Zero-point energy of ²⁸Si³⁵Cl⁺ from local energies

The ¹Σ⁺ state of ²⁸Si³⁵Cl⁺, not rotating, is modelled in cm⁻¹ on the whole line by

H = −2.44 d²/dx² + V, V = 46910y² − 900y³ + 3800y⁴, y = 1 − e⁻ˣ < 1.

Here x = 1.5(r − 1.958) for a bond length r in Å, and the reduced mass 15.542 u gives the kinetic coefficient K = 2.44. V was fitted to CCSD(T)/def2-TZVPP energies from 1.76 to 2.28 Å (rms error 1 cm⁻¹ about its unrounded minimum) and made to keep a single well outside that range; the rounded numbers define H.

Enclose the lowest eigenvalue E₀, and test the spectroscopic formulas for ²⁸Si³⁵Cl⁺ against it. All claims are about this model, not about experiment.

Bounds, including any figure marked "at least", are rounded outwards (lower ones down, upper ones up). Slacks and percentages come from the printed numbers.

Expanding, V = 46910(x² − 1.019x³ + 0.6931x⁴ + …). Perturbation theory then gives levels Y₀₀ + ωₑ(v + ½) − ωₑxₑ(v + ½)², with ωₑ = 2√(2.44·46910) = 676.639934, ωₑxₑ = 2.215421 and Dunham's constant Y₀₀ = 0.079776.

A Morse curve D(y − η)² has levels (2v + 1)√(KD)(1 − η) − K(v + ½)². With D = 46880 and η = 3×10⁻⁵, V minus that curve is about −4.219×10⁻⁵ + 2.813y + 30y² − 900y³ + 3800y⁴, which is at least −0.037 (lowest at y = −0.022). So

E₀ ≥ √(2.44·46880)·0.99997 − 2.44/4 − 0.037 ≥ 337.55.

For A = d/dx + W(y), H = K A†A + U with U = V − KW² + K(1 − y)dW/dy, so E₀ ≥ min U. A linear W repeats the Morse comparison. A term wy² in W would cancel the −900y³ at w ≈ −1.33, and keeps U bounded below for |w| < √(3800/2.44) = 39.5. Take

W = −0.5096 + 138.7y − 1.33y²,
U ≈ 337.7944 + 0.007418y − 26.78y² + 0.2185y³ + 3796y⁴.

U has minima 337.7466 at y = −0.059 and 337.7476 at y = 0.059, so E₀ ≥ 337.746. That removes 66% of the Morse bound's slack. It is still 0.099 under the best upper bound below, 337.8453466. In an uncertified grid solution the discarded K⟨A†A⟩ accounts for 8.1×10⁻⁵ cm⁻¹, and the rest is the mean of U above the bound.

From above, take φ = exp(−138.28x − 138.8e⁻ˣ). Integrating by parts, 277.6⟨yⁿ⁺¹⟩ = (1.04 − n)⟨yⁿ⟩ + n⟨yⁿ⁻¹⟩, so ⟨y⟩ = 0.003746, ⟨y²⟩ = 0.00360284530, ⟨y³⟩ = 1.4532×10⁻⁵ and ⟨y⁴⟩ = 3.88330×10⁻⁵. The kinetic energy is 2.44·138.28/2, and

E₀ ≤ ⟨H⟩ ≈ 168.701600 + 169.009473 − 0.013079 + 0.147566, at most 337.84556.

The local energy Hφ/φ ≈ 338.012 + 13.55y − 97.67y² − 900y³ + 3800y⁴ has variance σ² = 0.38609. Also V ≥ 46900y² − 1, which puts E₁ above 1008. Temple's inequality, E₀ ≥ ⟨H⟩ − σ²/(E₁ − ⟨H⟩), then lowers ⟨H⟩ by 0.38609/(1008 − 337.84556) ≈ 0.000576, to E₀ ≥ 337.84498.

Now multiply φ by a polynomial F(y). Any positive ψ gives Barta's bound E₀ ≥ min Hψ/ψ, which is the factorization with W = −ψ′/ψ; a linear program chooses F for it. Temple's bound uses the F of lowest energy (Ritz's). Each slack is the distance below 337.8453466, relative to the anharmonic shift |E₀ − ωₑ/2| = 0.475.

degree ≤ | Barta | slack | Temple | slack | Ritz (upper) | time
0 | 335.58 | 477% | 337.84498 | 0.077% | 337.84556 | 200 ms
2 | 337.49 | 75% | 337.84498 | 0.077% | 337.84550 | 400 ms
4 | 337.759 | 18% | 337.8453457 | 0.00019% | 337.8453467 | 500 ms
6 | 337.8443 | 0.22% | 337.8453465 | 2.1×10⁻⁵% | 337.8453466 | 800 ms
8 | 337.845294 | 0.011% | 337.8453465 | 2.1×10⁻⁵% | 337.8453466 | 1.5 s

Barta's certificate for degree ≤ 4 is F = 1 − 0.0104y + 0.044y² + 0.475y³ + 0.17y⁴. Its local energy dips to 337.7603 at y = −0.059 and 337.7596 at y = 0.058, while φ has an rms width of 0.060 in y. Sturm's theorem shows that neither F nor (H − 337.759)(Fφ)/φ has a root with y ≤ 1.

Barta's bound passes Temple's for φ alone at degree 8. For ²⁸Si³⁵Cl⁺ the best enclosure is 337.8453465 ≤ E₀ ≤ 337.8453466 cm⁻¹. Hence ωₑ/2 = 338.320 is too high by at least 0.47, ωₑ/2 − ωₑxₑ/4 = 337.7661 is too low by at least 0.079 and ωₑ/2 − ωₑxₑ/4 + Y₀₀ = 337.845888 is too high by at least 0.00054.

Gaps and ratios use the printed bounds unless stated. Intermediate decimals and uncertified values are each rounded from full precision, but the tested formulas use the printed constants. The final lower bound is the table's at degree 6, and the worked certificates are lower rungs.